Weighted clusters for the spin-1/2 Heisenberg model in a field on a modulated square-octagon lattice, J = (1, 0.5, 1, 0.6), h = 0.5

Spins 1/2 sit on an infinite square-octagon lattice with a periodic pattern of couplings. Its 2D cell has eight sites (A1, A2, B1, B2, C1, C2, D1, D2), and C2(−1,−1) is C2 shifted by (−1,−1) cells. Each cell's twelve bonds form four classes of equivalent bonds:
class 1, J₁ = 1: A1–B1, A1–B2, A2–B1, A2–B2 (making squares)
class 2, J₂ = 0.5: A1–C2(−1,−1), A2–C1 (making dimers)
class 3, J₃ = 1: C1–D1, C1–D2, C2–D1, C2–D2 (making squares)
class 4, J₄ = 0.6: B1–D2(0,−1), B2–D1(−1,0) (making dimers)
At these couplings classes 1 and 3 are also equivalent to each other, but only symmetries that keep each class are used.
H = Σ J Sᵢ·Sⱼ − h Σ Sᶻᵢ counts each bond once, with h = 0.5 and ħ = 1. Bound the ground-state energy per site, e.

Bounds are rounded outwards (lower ones down, upper ones up), and the levels in the term-by-term sum down. Unless stated otherwise, gaps and percentages come from the printed numbers.

Let c₁, c₂, c₃, c₄ be the means of ⟨S·S⟩ over each class and m(A), m(B), m(C), m(D) those of ⟨Sᶻ⟩ over each letter's sites. Then e = 0.5 c₁ + 0.125 c₂ + 0.5 c₃ + 0.15 c₄ − 0.125 m(A) − 0.125 m(B) − 0.125 m(C) − 0.125 m(D). Let each bond take the field 0.2 |J| from an A site, (5/26)|J| from a B site, 0.2 |J| from a C site and (5/26)|J| from a D site. One bond splits by its total Sᶻ, with levels −0.25 ± √(0.5² + (1/260)²), 7/130, 29/65 in classes 1 and 3; −0.375, 0.125, 0.025, 0.225 in class 2; −0.45, 0.15, 9/260, 69/260 in class 4. Term by term, e ≥ −0.7501 − (1/4) × 0.375 − (1/4) × 0.45 > −0.9564.

Any state bounds e from above. These repeat a unit along the given cell vectors, perhaps with commuting or disjoint gates on top, so that interval arithmetic can evaluate them on the infinite lattice.
optimized unit | repeated by | e ≤
eight unentangled spins | (1,0) (0,1) | −0.3432
eight spins with 12 commuting gates exp(−iθSᶻSᶻ), one a bond, in local axes | (1,0) (0,1) | −0.4685
one 16-site cluster | (1,1) (1,−1) | −0.5064
one 16-site cluster joined by two 4-site gates | (1,1) (1,−1) | −0.5092

For Anderson's cluster bound, spread one cell's total couplings, 4 for c₁, 1 for c₂, 4 for c₃, 1.2 for c₄, −1 for m(A), −1 for m(B), −1 for m(C) and −1 for m(D), over the matching terms in a cluster, to make an operator W. Averaged over its symmetry copies, ⟨W⟩ = 8e in the ground state, so e ≥ λ/8 for its lowest eigenvalue λ. The weights can be tuned, and other terms added with weights that cancel over equivalent places, since neither changes that average. These are five of 38 clusters tried with tuned weights, each the best trade-off of bound and simplicity in its size range, except IV, picked as a weaker contrast:
I, B1 with its three neighbours and four further sites: B1, D2(0,−1), A1, A2, C1(0,−1), C2(0,−1), C1, C2(−1,−1)
II, B1 with its three neighbours and six further sites: B1, D2(0,−1), A1, A2, B2, C1(0,−1), C2(0,−1), D1(0,−1), C1, C2(−1,−1)
III, B1 with its three neighbours and eight further sites: B1, D2(0,−1), A1, A2, B2, C1(0,−1), C2(0,−1), D1(0,−1), C1, C2(−1,−1), A1(1,0), A2(0,−1)
IV, a class-3 square with its four neighbours and four further sites: C1, D1, C2, D2, B1(0,1), B2(1,0), A2, A1(1,1), A1(1,0), A1(0,1), A2(1,0), A2(0,1)
V, B1 with its three neighbours and ten further sites: B1, D2(0,−1), A1, A2, B2, C1(0,−1), C2(0,−1), D1(0,−1), C1, C2(−1,−1), A1(1,0), A2(0,−1), D2, D2(−1,−1)

The table has certified lower bounds on e, with the number of free weights in brackets. The gap is from a row's best bound to the best trial state's energy, relative to that energy's magnitude, 0.5092.
cluster | sites | bonds by class | equal weights | tuned weights | added pair terms | added three-site terms | gap | seconds
I | 8 | 2+2+2+1 | −0.5814 | −0.5810 (1) | none free | none free | 14% | 0.5
II | 10 | 4+2+4+1 | −0.5650 | −0.5346 (5) | −0.5329 (11) | −0.5319 (31) | 4.5% | 2
III | 12 | 4+4+4+1 | −0.5975 | −0.5266 (7) | −0.5235 (19) | −0.5217 (59) | 2.5% | 7
IV | 12 | 4+2+4+2 | −0.5596 | −0.5545 (1) | none free | none free | 8.9% | 2
V | 14 | 4+4+6+1 | −0.6022 | −0.5260 (9) | −0.5223 (29) | not run | 2.6% | 28
On III, tuned weights close 80% of the gap from −0.5975, added pair terms 3.5% and added three-site terms 2.0%. The 10 sites of II beat the 12 of IV by 0.0226.

Number the sites of III from 1 to 12. Each row's terms share its weight evenly.
for | terms | equal weight | mean in a ground state of that W | tuned weight
c₁ | 1–3, 1–4 | 2 | −0.461 | 2.64
c₁ | 3–5, 4–5 | 2 | −0.479 | 1.36
c₂ | 3–10, 4–9 | 0.5 | −0.150 | 0.5
c₂ | 6–12, 7–11 | 0.5 | −0.150 | 0.5
c₃ | 2–6, 2–7 | 2 | −0.461 | 2.63
c₃ | 6–8, 7–8 | 2 | −0.479 | 1.37
c₄ | 1–2 | 1.2 | −0.182 | 1.2
m(A) | 3, 4 | −0.5 | −0.143 | −0.99
m(A) | 11, 12 | −0.5 | 0.491 | −0.01
m(B) | 1 | −0.5 | 0.130 | −0.61
m(B) | 5 | −0.5 | 0.176 | −0.39
m(C) | 6, 7 | −0.5 | −0.143 | −0.99
m(C) | 9, 10 | −0.5 | 0.491 | −0.01
m(D) | 2 | −0.5 | 0.130 | −0.62
m(D) | 8 | −0.5 | 0.176 | −0.38
Equal weights let m(C) be −0.143 on site 6 but 0.491 on the equivalent site 9. Tuning gives these two terms the weights −0.50 and −0.0050, and both means become 0.026 in a mixture of the tuned W's lowest states. For total Sᶻ = −2, −1, 0, 1, 2, W's lowest levels are −4.1385, −4.1923, −4.2133, −4.2108, −4.1901, and no other sector goes below the least of them. With these rounded weights, interval Cholesky factorization proves W ≥ −4.2133, so e ≥ −0.5267. The table's −0.5266 comes from a separate certificate, with the weights tuned to seven decimals.

That optimum still tells apart operators that the lattice makes equivalent. Added terms equalize the sets (a), (b) and (c) in turn, each the best of up to four tried, using three of the twelve further free weights.
set | added terms | mean just before its turn | weight
(a) | SˣSˣ + SʸSʸ on 3–6, 4–7 | −0.090 | 0.07
(a) | SˣSˣ + SʸSʸ on 9–11, 10–12 | −0.298 | −0.07
(b) | SˣSˣ + SʸSʸ on 1–9, 1–10 | 0.093 | −0.32
(b) | SˣSˣ + SʸSʸ on 5–9, 5–10 | 0.115 | 0.32
(c) | SˣSˣ + SʸSʸ on 2–11, 2–12 | 0.096 | −0.32
(c) | SˣSˣ + SʸSʸ on 8–11, 8–12 | 0.117 | 0.32
The 15 earlier weights are now 2.81, 1.19, 0.5, 0.5, 2.81, 1.19, 1.2, −0.98, −0.02, −0.62, −0.38, −0.98, −0.02, −0.62, −0.38. With this rounding, W ≥ −4.1944, so e ≥ −0.5243, a gain of 0.0024. With unrounded weights, the three steps bring 64%, 18% and 18% of the gain. The table's −0.5235 comes from a separate certificate, with all 19 free weights tuned to seven decimals.

The best lower bound is the table's entry for III with added three-site terms, whose certificate isn't printed. So −0.5217 ≤ e ≤ −0.5092, which is 0.1660 to 0.1785 below the unentangled state's −0.3432. Diagonalizing 16 sites with periods (1,1) (1,−1) gives an uncertified −0.5172.
uncertified mean | optimum of cluster III | best trial state | difference × coefficient in e
c₁ | −0.4621 | −0.4800 | −0.0090
c₂ | −0.1886 | −0.0838 | 0.0131
c₃ | −0.4621 | −0.4810 | −0.0095
c₄ | −0.1832 | −0.0977 | 0.0128
m(A) | 0.0184 | 0.0080 | 0.0013
m(B) | 0.0156 | 0.0065 | 0.0011
m(C) | 0.0185 | 0.0078 | 0.0013
m(D) | 0.0154 | 0.0065 | 0.0011
The last column adds up to 0.0122, which differs from cluster III's gap of 0.0125 owing to rounding.

Retuning cluster III, without added terms, at other values of h gives these bounds, beside some of its uncertified means:
h | e ≥ | m(A) | m(B) | m(C) | m(D)
0.1 | −0.5222 | 0.001 | 0.004 | 0.001 | 0.004
0.3 | −0.5234 | 0.01 | 0.01 | 0.01 | 0.01
0.7 | −0.5339 | 0.06 | 0.04 | 0.06 | 0.04
0.9 | −0.5480 | 0.09 | 0.08 | 0.09 | 0.08
1.3 | −0.5995 | 0.17 | 0.15 | 0.17 | 0.15
Used as a trial state at another h, the original ground state has energy e + (−0.25 m(A) − 0.25 m(B) − 0.25 m(C) − 0.25 m(D))(h − 0.5), which can't be below that row's bound. Since e ≤ −0.5092, h = 0.9 gives 0.25 m(A) + 0.25 m(B) + 0.25 m(C) + 0.25 m(D) ≤ (−0.5480 + 0.5092)/(−0.4) ≤ 0.097 and h = 0.1 gives 0.25 m(A) + 0.25 m(B) + 0.25 m(C) + 0.25 m(D) ≥ (−0.5222 + 0.5092)/0.4 ≥ −0.033.